Three charges in a plane, odd under reflection: a moment bootstrap for the energy, and which identities to add

Particles 1 and 2 move in the xy plane with masses 1 and 2 and charges −1 and −1, around a fixed particle 3 of charge 2. The distances of 1 and 2 from 3 are a and b, and from each other u. Throughout, ∇² stands for Σ∇ᵢ²/mᵢ and ∇f·∇g for Σ∇ᵢf·∇ᵢg/mᵢ, summed over the moving particles. E is the lowest level with orbital angular momentum 0 whose spatial wave function is odd under y → −y. In units with ħ = 1, in which the Coulomb energy of unit charges at unit distance is 1,
  H = −∇²/2 + V, with V = −2/a − 2/b + 1/u.
A large variational calculation gives E ≈ −2.04508 (computed), and the continuum for this symmetry starts at −16/9 (the symmetry rules out s orbitals). The task is to prove a lower bound without a basis set.

The configurations are |a − b| ≤ u ≤ a + b. The cosines of the triangle's angles at 1, 2 and 3 are c₁ = (a² + u² − b²)/(2au), c₂ = (b² + u² − a²)/(2bu) and c = (a² + b² − u²)/(2ab). The Cartesian coordinates x₁, y₁, x₂, y₂ are measured from 3. The lowest state is unique and has no nodes beyond those that its symmetry forces, so it is χ times a function of a, b and u, where χ = x₁y₂ − y₁x₂. As ∇²χ = 0, ∇²(χf) = χΔf, where Δf = ∇²f + 2∇χ·∇f/χ. Then
  |∇a|² = 1, |∇b|² = 1/2, |∇u|² = 3/2, ∇a·∇b = 0, ∇a·∇u = c₁, ∇b·∇u = c₂/2, Δa = 3/a, Δb = 3/(2b), Δu = 9/(2u).

Let ψ be the lowest state, ⟨X⟩ the mean of X with weight |ψ|², and g = ∇ ln(ψ/χ). For any function f, ⟨f(H − E)⟩ = 0, which after integrating by parts reads
  ⟨f|g|²/2 + f(V − E) − Δf/4⟩ = 0.
For any vector field Y, integrating by parts gives
  ⟨Y·g + div Y/2⟩ = 0,
where div includes the weight |χ|², so that div(h∇v) = ∇h·∇v + hΔv. Here Y and ∇f must stay bounded near the charges, have no jumps, and grow at most like a power, so that no boundary term is left. The bootstrap keeps a few of these identities, forgets that they come from a wave function, and allows any probability distribution of the configuration and of g that satisfies them. The bound is the lowest energy of any allowed distribution. An identity that this distribution already satisfies can't improve it alone. One that it violates may not either, if other distributions tie with it. To prove a bound, add the identities with multipliers, so that f and Y become sums, and κ multiplies the virial theorem, ⟨|g|²/2 − V′/2⟩ = 0, where V′ is the derivative of V with respect to a dilation, which multiplies each term by its degree in length. Completing the square in g gives
  ⟨f(V − E) − κV′/2 − Δf/4 + div Y/2 − |Y|²/(2(f + κ))⟩ ≤ 0, provided that f ≥ 0 and f + κ ≥ 0.
So if the function in these brackets is nowhere negative with E₀ in place of E, then (E − E₀)⟨f⟩ ≥ 0, and E ≥ E₀. “Proved” means that this was verified rigorously for all configurations by Bernstein subdivision. Proved bounds are rounded down, and the gaps and their percentages come from the bounds and E as printed. Limits are for ε → 0⁺, and a vanishing probability can still add to a mean that is large there. The distributions are rounded, so they meet even the kept identities only to within about 3% of their terms.

Each round scans a list of 29 simple identities for single additions, taking each f with its matching Y. It also looks for groups, by adding all the identities up to some degree and, if they gain, dropping the least useful in turn. It sets aside additions that gain too little, are numerically doubtful, or would bring more than 8 new identities or 20 in all. Of the rest it keeps the one with the largest estimate of ln(old gap/new gap)/(n + 1), even if another has a better bound. Here n is the number of identities added, and the gap is to the computed E. Any other additions shown are picked afterwards, and only if their bounds are worse and don't nearly tie. The tests on the distributions also come afterwards, and play no part in the choice.

Start with (1), (2) and (3):
  (1) f = 1: ⟨|g|²⟩/2 − 2⟨1/a⟩ − 2⟨1/b⟩ + ⟨1/u⟩ − E = 0.
  (2) Y = ∇a: ⟨∇a·g⟩ + 3⟨1/a⟩/2 = 0.
  (3) Y = ∇b: ⟨∇b·g⟩ + 3⟨1/b⟩/4 = 0.
With f = 1 and Y = 1.34∇a + 2.67∇b, E ≥ −2.69 is proved, which leaves a gap of 0.64 to the computed E.
The allowed distribution with the lowest energy is about this one (computed), which no wave function has:
  probability 1 at a = 1/ε + 1, b = 1, u = 1/ε (particle 1 far away, in line on the same side of 3), with g = −1.34∇a − 2.67∇b
  probability 0.89ε at a = ε, b = 1 + ε, u = 1 (particle 1 at 3, in line on the same side of 3), with g = −1.34∇a − 2.67∇b
  probability 0.78ε at a = 1 + ε, b = ε, u = 1 (particle 2 at 3, in line on the same side of 3), with g = −1.34∇a − 2.67∇b

Round 1. Some of the candidate identities, tested on this distribution with E = −2.69:
  (4) f = u: ⟨u|g|²⟩/2 − 9⟨1/u⟩/8 + 1 − 2⟨u/a⟩ − 2⟨u/b⟩ − E⟨u⟩ = 0.
    Here the left side tends to +∞.
  (5) Y = u∇a: ⟨u∇a·g⟩ + 3⟨u/a⟩/2 + ⟨c₁⟩/2 = 0.
    Here the left side tends to −∞.
  (6) Y = u∇b: ⟨u∇b·g⟩ + 3⟨u/b⟩/4 + ⟨c₂⟩/4 = 0.
    Here the left side tends to −∞.
  (7) f = b: ⟨b|g|²⟩/2 − 3⟨1/b⟩/8 − 2 − 2⟨b/a⟩ + ⟨b/u⟩ − E⟨b⟩ = 0.
    Here the left side is 2.68 − 0.67 − 2.00 − 1.78 + 0 + 2.69 ≈ 0.92.
  (8) Y = b∇a: ⟨b∇a·g⟩ + 3⟨b/a⟩/2 = 0.
    Here the left side is −1.34 + 1.34 ≈ 0.00.
  (9) f = a: ⟨a|g|²⟩/2 − 3⟨1/a⟩/4 − 2 − 2⟨a/b⟩ + ⟨a/u⟩ − E⟨a⟩ = 0.
    Here the left side tends to +∞.
  (10) Y = a∇b: ⟨a∇b·g⟩ + 3⟨a/b⟩/4 = 0.
    Here the left side tends to −∞.
  (11) Y = ∇u: ⟨∇u·g⟩ + 9⟨1/u⟩/4 = 0.
    Here the left side is −0.00500 + 0 ≈ −0.00500.
  (12) The virial theorem, from ⟨[H, G]⟩ = 0 for the generator G of dilations: ⟨|g|²⟩/2 − ⟨1/a⟩ − ⟨1/b⟩ + ⟨1/u⟩/2 = 0.
    Here the left side is 2.68 − 0.89 − 1.78 + 0 ≈ 0.01.
Adding identities to those kept so far would give (computed):
  (4), (5), (6), (7), (8), (9) and (10): E ≥ −2.11
  (11): no gain (meaning under about 1% of what is left to gain)
  (4), (5) and (6): no gain
  (12): no gain
Keep (4), (5), (6), (7), (8), (9) and (10). Leaving one of them out would give, for example (computed):
  (4), (5), (6), (7), (8) and (10) alone: E ≥ −2.28
  (4), (5), (6), (7), (8) and (9) alone: E ≥ −2.23
With f = 1 + 0.51a + 0.1b + 0.637u and Y = (1.66 + 0.3b + 0.84u)∇a + (2.72 + 1.7a + 1.4u)∇b, E ≥ −2.109 is proved, which leaves a gap of 0.064.
The allowed distribution with the lowest energy is about this one (computed), which no wave function has:
  probability 0.522 at a = 1.06, b = 0.54, u = 1.6 (in line on opposite sides of 3), with g = −1.21∇a − 2.59∇b
  probability 0.38 at a = 3.63, b = 0.54, u = 3.09 (in line on the same side of 3), with g = −0.906∇a − 2.71∇b
  probability 0.098 at a = 0.68, b = 2.09, u = 1.41 (in line on the same side of 3), with g = −1.41∇a − 2.38∇b
  probability 0.067ε² at a = 1/ε, b = 1/ε² + 1/ε, u = 1/ε² (both far away, in line on the same side of 3), with g = −1.55∇a − 1.9∇b
  probability 0.034ε² at a = 1/ε², b = 1/ε² + 1/ε, u = 1/ε (both far away, in line on the same side of 3), with g = −0.49∇a − 2.79∇b
  probability 0.028ε² at a = ε + ε², b = ε², u = ε (both at 3, in line on the same side of 3), with g = −1.66∇a − 2.72∇b

Round 2. Some of the candidate identities, tested on this distribution with E = −2.109:
  (13) Y = b∇u: ⟨b∇u·g⟩ + 9⟨b/u⟩/4 + ⟨c₂⟩/4 = 0.
    Here the left side is −0.559 + 0.873 + 0.060 ≈ 0.374.
  (14) f = au: ⟨au|g|²⟩/2 − 9⟨a/u⟩/8 − 3⟨u/a⟩/4 + ⟨a⟩ − 2⟨au/b⟩ − 2⟨u⟩ − ⟨c₁⟩/2 − E⟨au⟩ = 0.
    Here the left side tends to +∞.
  (15) Y = au∇b: ⟨au∇b·g⟩ + 3⟨au/b⟩/4 + ⟨ac₂⟩/4 = 0.
    Here the left side tends to −∞.
  (16) f = ab: ⟨ab|g|²⟩/2 − 3⟨a/b⟩/8 − 3⟨b/a⟩/4 − 2⟨a⟩ + ⟨ab/u⟩ − 2⟨b⟩ − E⟨ab⟩ = 0.
    Here the left side tends to +∞.
  (17) Y = ab∇b: ⟨ab∇b·g⟩ + ⟨a⟩ = 0.
    Here the left side tends to −∞.
  (18) f = a²: ⟨a²|g|²⟩/2 − 2 − 2⟨a²/b⟩ + ⟨a²/u⟩ − 2⟨a⟩ − E⟨a²⟩ = 0.
    Here the left side tends to +∞.
  (19) Y = a²∇b: ⟨a²∇b·g⟩ + 3⟨a²/b⟩/4 = 0.
    Here the left side tends to −∞.
  (12) as above.
    Here the left side is 2.35 − 0.74 − 1.75 + 0.26 ≈ 0.12.
  (11) as above.
    Here the left side is −1.12 + 1.17 ≈ 0.05.
Adding identities to those kept so far would give (computed):
  (13): no gain
  (12), (13), (14), (15), (16), (17), (18) and (19): E ≥ −2.078
  (11): no gain
Keep (12), (13), (14), (15), (16), (17), (18) and (19). Leaving one of them out would give, for example (computed):
  (13), (14), (15), (16), (17), (18) and (19) alone: E ≥ −2.084
  (12), (13), (14), (15), (16), (17) and (18) alone: E ≥ −2.094
With f = 1 + 0.32a + 0.085b + 1.107u + 0.09a² + 0.07ab − 0.069au, Y = (1.86 + 0.43b + 1.16u)∇a + (3.386 + 1.5a + 2.36u + 0.26a² + 0.2ab − 0.2au)∇b + 0.09b∇u and κ = 0.5, E ≥ −2.079 is proved, which leaves a gap of 0.034.
One more round was tried, but did not end in a better proved bound.

With 18 identities, the gap is 5.3% of the first one, and 13% of the binding energy.